Ground-state bootstrap of two planar rotors with antiferromagnetic coupling

The angles φⱼ have period 2π, and nⱼ = −i ∂/∂φⱼ has no cut-off. H = n₁² + 0.5n₂² + V, with
  V = 2 cos φ₁ + 2 cos φ₂ + 4 cos(φ₁ − φ₂) + cos 2φ₂.
Bound the ground energy E₀ on both sides.

Bounds are rounded outwards (lower ones down, upper ones up). Gaps and growth factors come from the printed numbers.

The ground state is invariant under (φ₁, φ₂) → (−φ₁, −φ₂). For an angle θ, write i[H, θ] = 2κm with [θ, m] = i, and V′ = i[m, V]. The stationarity of m sin tθ is the recursion 2κt⟨m cos tθ m⟩ = ⟨V′ sin tθ⟩ − ½κt³⟨cos tθ⟩. For instance, at t = 1:
  θ = φ₁: κ = 1, m = n₁, V′ = −2 sin φ₁ − 4 sin(φ₁ − φ₂)
    ⟨m cos θ m⟩ = −0.5 − 0.25⟨cos φ₁⟩ − ⟨cos φ₂⟩ + 0.5⟨cos 2φ₁⟩ + ⟨cos(2φ₁ − φ₂)⟩
  θ = φ₁ − φ₂: κ = 1.5, m = (2n₁ − n₂)/3, V′ = (−4 sin φ₁ + 2 sin φ₂ − 12 sin(φ₁ − φ₂) + 2 sin 2φ₂)/3
    ⟨m cos θ m⟩ = (−24 − 4⟨cos φ₁⟩ − 8⟨cos φ₂⟩ − 4⟨cos(φ₁ + φ₂)⟩ − 9⟨cos(φ₁ − φ₂)⟩ + 8⟨cos(2φ₁ − φ₂)⟩ + 4⟨cos(φ₁ − 2φ₂)⟩ + 24⟨cos(2φ₁ − 2φ₂)⟩ + 4⟨cos(φ₁ − 3φ₂)⟩)/36
  θ = 2φ₂: κ = 2, m = 0.5n₂, V′ = −sin φ₂ + 2 sin(φ₁ − φ₂) − sin 2φ₂
    ⟨m cos θ m⟩ = −0.125 − 0.125⟨cos φ₂⟩ − 0.25⟨cos(φ₁ + φ₂)⟩ − 0.25⟨cos 2φ₂⟩ + 0.125⟨cos 3φ₂⟩ + 0.25⟨cos(φ₁ − 3φ₂)⟩ + 0.125⟨cos 4φ₂⟩

For a real periodic F, H is the local energy ε = (H exp F)/exp F plus a positive form in the operators ∂ⱼ − ∂ⱼF. Take
  F = −0.5 cos φ₁ − 0.6 cos φ₂ − 0.9 cos(φ₁ − φ₂) − 0.3 cos 2φ₂
  ∂₁F = 0.5 sin φ₁ + 0.9 sin(φ₁ − φ₂)
  ∂₂F = 0.6 sin φ₂ − 0.9 sin(φ₁ − φ₂) + 0.6 sin 2φ₂
  ε = −0.9125 + 1.23 cos φ₁ + 1.07 cos φ₂ + 0.125 cos 2φ₁ − 0.27 cos(φ₁ + φ₂) + 2.65 cos(φ₁ − φ₂) + 0.49 cos 2φ₂ + 0.45 cos(2φ₁ − φ₂) + 0.27 cos(φ₁ − 2φ₂) + 0.18 cos 3φ₂ + 0.6075 cos(2φ₁ − 2φ₂) + 0.27 cos(φ₁ − 3φ₂) + 0.09 cos 4φ₂
A sum of squares proves ε ≥ −3.68, so E₀ ≥ −3.68.

At level L, an operator O combines products of up to L of V's exponentials, and of up to L − 1 with one nⱼ. Every state has ⟨O†O⟩ ≥ 0, and the ground state is stationary and has ⟨O†[H, O]⟩ ≥ 0 too. The least and greatest ⟨H⟩ that they allow bound E₀, by exactly checked semidefinite duals. The gap is from the lower bound to the best trial energy, relative to the zero-point energy, E₀ − min V ≈ 2.46.

L | operators | lower, from ⟨O†O⟩ alone | lower | upper | gap | seconds
1 | 11 | −3.39 | −3.27 | none | 0.10 | 0.08
2 | 45 | −3.058 | −3.0294 | −2.60 | 0.0038 | 0.8
3 | 109 | −3.0269 | −3.020186 | −2.91 | 1.6×10⁻⁵ | 16

Trial states give E₀ ≤ −2.83 (a product state) and E₀ ≤ −3.020147 (all |nⱼ| ≤ 15). The bootstrap's upper bound can't pass about −2.996, the ground energy with n shifted by (0, 0.5), whose commutators are the same. With constraints left out at level 2:

restriction | lower | distance from the best trial energy grows by
only multiples of one term's angle | −3.040 | ×2.1
no product of two exponentials | −3.077 | ×6.1
no new operator uses φ₁ | −3.041 | ×2.3
no new operator uses 2φ₂ | −3.058 | ×4.1
no new operator uses φ₂ | −3.034 | ×1.5

The constraints bound other means too. The last two columns are uncertified.

mean of | certified at level 2, with ⟨H⟩ ≤ the trial energy | an optimum of ⟨O†O⟩ ≥ 0 at level 1 | product state
cos(φ₁ − φ₂) | [−0.704, −0.681] | −0.67 | −0.63
cos φ₁ | [−0.317, −0.239] | −0.33 | −0.34
cos φ₂ | [−0.139, −0.059] | −0.13 | −0.10
cos 2φ₂ | [−0.564, −0.493] | −0.55 | −0.63
n₁² | [0.556, 0.606] | 0.47 | 0.63
n₁n₂ | [−0.364, −0.301] | −0.25 | 0 within 10⁻⁴
n₂² | [0.87, 1.03] | 0.64 | 1.14

The harmonic approximation min V + ½Σω, with min V ≈ −5.477 and ω ≈ 1.77, 3.64, gives −2.772, which is provably too high.